Casimir bounds for V₄Cr as a bow tie

Site 1 is Cr³⁺ (s = 3/2); sites 2, 3, 4, 5 are V⁴⁺ (s = 1/2). H = Σ J Sᵢ·Sⱼ over 6 bonds (model values, cm⁻¹):
J = 200 on 2–3, 4–5
J = 10 on 1–2, 1–3, 1–4, 1–5
Bound E₀, the lowest of its 64 energies, by splitting H into solvable pieces.

Bounds are rounded outwards (lower ones down, upper ones up). Gaps come from the printed bounds.

If H is a sum of pieces, E₀ is at least the sum of their lowest eigenvalues. S(A) sums the spins on the sites A, so S(A)² = Σ s(s+1) + 2Σ Sᵢ·Sⱼ. Two such spins of sizes a and b, coupled to c (written a ⊗ b → c), have S(A)·S(B) = [c(c+1) − a(a+1) − b(b+1)]/2. Images are under the 8 symmetries generated by (4 5), (2 3) and (2 4)(3 5).

Minimizing each bond, E₀ ≥ −4×10×(1/2)×(3/2 + 1) − 2×200×(1/2)×(1/2 + 1) = −350. That would need S₁·S(2,3,4,5) = −4×1.25 = −5, below its minimum −4.5.

A star is a site with some of its neighbours. A linear program shares the couplings among stars:
  10 S₂·S(1,3) ≥ −10×(1/2)×(2 + 1) = −15; likewise S₃·S(1,2), S₄·S(1,5) and S₅·S(1,4)
  180 S₂·S₃ ≥ −180×(1/2)×(1/2 + 1) = −135; likewise S₄·S₅
Pairs in several pieces get their full J: 180 + 2×10 = 200 on 2–3 (and pairs equivalent by symmetry). So E₀ ≥ −4×15 − 2×135 = −330. Triangles such as S(1,2,3)² gain nothing.

S(A)², S(B)² and S(A)·S(B) commute, so mixed pieces are solvable too, bonded or not:
  10 S₁·S(2,3) + 15 S(2,3)² is least at 3/2 ⊗ 0 → 3/2: 10×0 + 15×0 = 0 [2 images]
  170 S₂·S₃ ≥ −170×(1/2)×(1/2 + 1) = −127.5; likewise S₄·S₅
Pairs in several pieces get their full J: 170 + 30 = 200 on 2–3 (and pairs equivalent by symmetry). Subtract the squares' s(s+1) terms, 60×0.75 = 45. So E₀ ≥ −2×127.5 − 45 = −300.

Any state's mean energy bounds E₀ from above. A collinear state with 2, 4 down frustrates 1–3, 1–5 and gives −2×50 − 2×7.5 + 2×7.5 = −100. In a coupled state Sᵢ acts as gᵢS(A) (projection theorem), with g = 1 at first. Joining A to B adds the energy K times the product S(A)·S(B), where K = Σ J gᵢgⱼ over the bonds between them:
  S₄ with S₅, 1/2 ⊗ 1/2 → 0: product (0 − 0.75 − 0.75)/2 = −0.75, K = 200, energy −150.
  S₂ with S₃, 1/2 ⊗ 1/2 → 0: product (0 − 0.75 − 0.75)/2 = −0.75, K = 200, energy −150.
So E₀ ≤ −2×150 = −300, with S = 3/2 carried by S₁.

method | certified E₀ | relative gap to −300.00
6 bonds | ≥ −350.00 | 17%
+ 15 stars | ≥ −330.00 | 10%
+ 2 triangles | ≥ −330.00 | 10%
4 pieces as above | ≥ −300.00 | 0
SDP, ⟨O†O⟩ ≥ 0 for O linear in the spins (3 moments, <0.1 s) | ≥ −301.88 | 0.63%
SDP, O quadratic (9 moments, <0.1 s) | ≥ −300.001 | <0.001%
collinear | ≤ −100.00 | 67%
coupled | ≤ −300.00 | 0

The bounds meet: E₀ = −300 cm⁻¹ exactly, and the coupled state minimizes every piece of the last split at once.